Ground-state phase diagram of the Ising model on the quartz net

The infinite quartz net has sites (1,0,0), (0,1,1), (1,1,2), repeated with periods (2,0,0), (0,2,0) and (0,0,3), with metric R² = 2x² + 2xy + 2y² + z². Each site has a spin σ = ±1, and H = Σ J σᵢσⱼ − Σ h σᵢ, counting each pair once, with couplings labelled by symmetry class.

class | R² | example | pairs per site
1 | 3 | (1,0,0) to (0,1,1) | 2
2 | 6 | (1,0,0) to (1,1,2) | 2
3 | 7 | (−1,0,0) to (0,1,1) | 2

Bound the ground-state energy per site, E₀, for all real J₁, J₂, J₃ and h.

With spatial averages M = ⟨σ⟩ and C = ⟨σᵢσⱼ⟩, the energy per site is E = −hM + 2J₁C₁ + 2J₂C₂ + 2J₃C₃. An inequality that holds in every state of a small cluster can be averaged over all the cluster's symmetry images. That makes it a linear constraint on these moments in any configuration, periodic or not. Below, a, b, c, … are the values on a cluster's sites, in order, and brackets give the classes of their pairs. A star marks the image under reversal of all spins.

On the pair a (−1,0,0), b (0,1,1) [in class 3], L₁ = ⟨(1−a)(1−b)⟩ = 1 − 2M + C₃ ≥ 0.
On (1,0,0), (1,1,2) [in class 2], L₂ = ⟨(1−a)(1−b)⟩ = 1 − 2M + C₂ ≥ 0.
On (1,0,0), (0,1,1) [in class 1], L₃ = ⟨(1−a)(1−b)⟩ = 1 − 2M + C₁ ≥ 0.
On the right triangle a (1,0,0), b (0,1,1), c (1,1,2) [ab, bc in class 1; ac in 2], ⟨(a−b+c)²⟩ = 3 − 4C₁ + 2C₂ ≥ 1, as the sum is odd, so L₄ = 1 − 2C₁ + C₂ ≥ 0.
On (1,0,0), (0,1,1), (1,−1,2) [ab in 1; ac in 2; bc in 3], (b+c−a)² ≥ 1 gives L₅ = 1 − C₁ − C₂ + C₃ ≥ 0.
On the sites of L₅, (a−b+c)² ≥ 1 gives L₆ = 1 − C₁ + C₂ − C₃ ≥ 0.
On the sites of L₅, (a+b−c)² ≥ 1 gives L₇ = 1 + C₁ − C₂ − C₃ ≥ 0.
On the sites of L₅, (a+b+c)² ≥ 1 gives L₈ = 1 + C₁ + C₂ + C₃ ≥ 0.
On the sites of L₄, (a+b+c)² ≥ 1 gives L₉ = 1 + 2C₁ + C₂ ≥ 0.
On a (−1,0,0), b (1,0,0), c (0,−1,1), d (0,1,1), e (−1,−1,2), f (1,−1,2), g (−1,1,2), k (1,1,2), l (−1,0,3), m (1,0,3), o (0,−1,4), p (0,1,4), add these lines, whose means follow the arrows:
  −(a + b + o + p) − 2(c + d + f + g + l + m) → −16M
  cf + dg + fm + gl − (ce + dk + el + km) → 0, in class 1
  2(cl + dm) + ae + ag + bf + bk + eo + fo + gp + kp → 12C₂
  ad + bc + cg + df + fl + gm + lp + mo → 8C₃
Over 2¹² states the least sum is −12, so L₁₀ = 3 − 4M + 3C₂ + 2C₃ ≥ 0.

These and their starred images enclose a polytope with 11 vertices, listed here up to reversal. As E is linear, its least value at a vertex bounds E₀ from below.

vertex | k with Lₖ = 0 | M | C₁ | C₂ | C₃ | E
I | 1, 2, 3, 4, 5, 6, 7 | 1 | 1 | 1 | 1 | 2J₁ + 2J₂ + 2J₃ − h
II | 1, 2, 3, 8, 9, 10 | 1/3 | −1/3 | −1/3 | −1/3 | (−2J₁ − 2J₂ − 2J₃ − h)/3
III | 1, 2, 4, 10 | 1/3 | 1/3 | −1/3 | −1/3 | (2J₁ − 2J₂ − 2J₃ − h)/3
IV | 1, 1*, 3, 3*, 5, 7, 8, 9 | 0 | −1 | 1 | −1 | 2J₂ − 2J₁ − 2J₃
V | 2, 3, 6, 7, 9 | 1/3 | −1/3 | −1/3 | 1 | (6J₃ − 2J₁ − 2J₂ − h)/3
VI | 2, 2*, 4, 6, 8, 9, 10, 10* | 0 | 0 | −1 | 0 | −2J₂
VII | 1, 1*, 4, 5, 8, 10, 10* | 0 | 1/3 | −1/3 | −1 | (2J₁ − 2J₂ − 6J₃)/3

Periodic structures realize these:
I: σ = +1 everywhere.
II: σ = −1 only where x + y ≡ 0 mod 2 (3-site cell).
III: σ = −1 only where 2x + y + 2z ≡ 1 mod 4 (6-site cell).
IV: σ = −1 only where z ≡ 0 mod 2 (6-site cell).
V: σ = −1 only where x − y ≡ 0 mod 3 (9-site cell).
VI: σ = −1 only where z ≡ 0, 1 mod 4 (12-site cell).
VII: σ = −1 only where 2x − 2y + 3z ≡ 0, 1, 2 mod 6 (18-site cell).

As all 11 are realized, the bound is always exact. A realized vertex is a ground state wherever no adjacent vertex (in brackets) is lower, for example:
V: 4J₁ + 4J₂ ≥ h (I), J₃ ≤ 0 (II), 8J₂ + h ≥ 4J₁ + 12J₃ (IV), h ≥ 0 (V*), 2J₁ + h ≥ 4J₂ + 6J₃ (VI).
VI: 2J₁ + 4J₂ + 2J₃ ≥ h (I), 2J₁ + 4J₂ + 2J₃ + h ≥ 0 (I*), 4J₂ ≥ 2J₁ + 2J₃ + h (II), 4J₂ + h ≥ 2J₁ + 2J₃ (II*), 2J₁ + 4J₂ ≥ 2J₃ + h (III), 2J₁ + 4J₂ + h ≥ 2J₃ (III*), 4J₂ + 6J₃ ≥ 2J₁ + h (V), 4J₂ + 6J₃ + h ≥ 2J₁ (V*), J₁ + 2J₂ ≥ 3J₃ (VII).
VII: 4J₁ + 8J₂ + 12J₃ ≥ 3h (I), 4J₁ + 8J₂ + 12J₃ + 3h ≥ 0 (I*), 4J₃ ≥ 4J₁ + h (II), 4J₃ + h ≥ 4J₁ (II*), 4J₃ ≥ h (III), 4J₃ + h ≥ 0 (III*), J₂ ≥ J₁ (IV), 3J₃ ≥ J₁ + 2J₂ (VI).

The last table starts from the box in which each moment has its own range, and admits the Lₖ by cluster size. It counts the region's vertices and those that a structure realizes. The searches whose results were kept took 0.1 s, with candidate clusters and inequalities already listed.

inequalities | vertices | realized | relative volume
none | 16 | 2 | 11.8
up to 2 sites | 9 | 3 | 2.95
up to 3 sites | 11 | 9 | 1.004
up to 12 sites | 11 | 11 | 1.000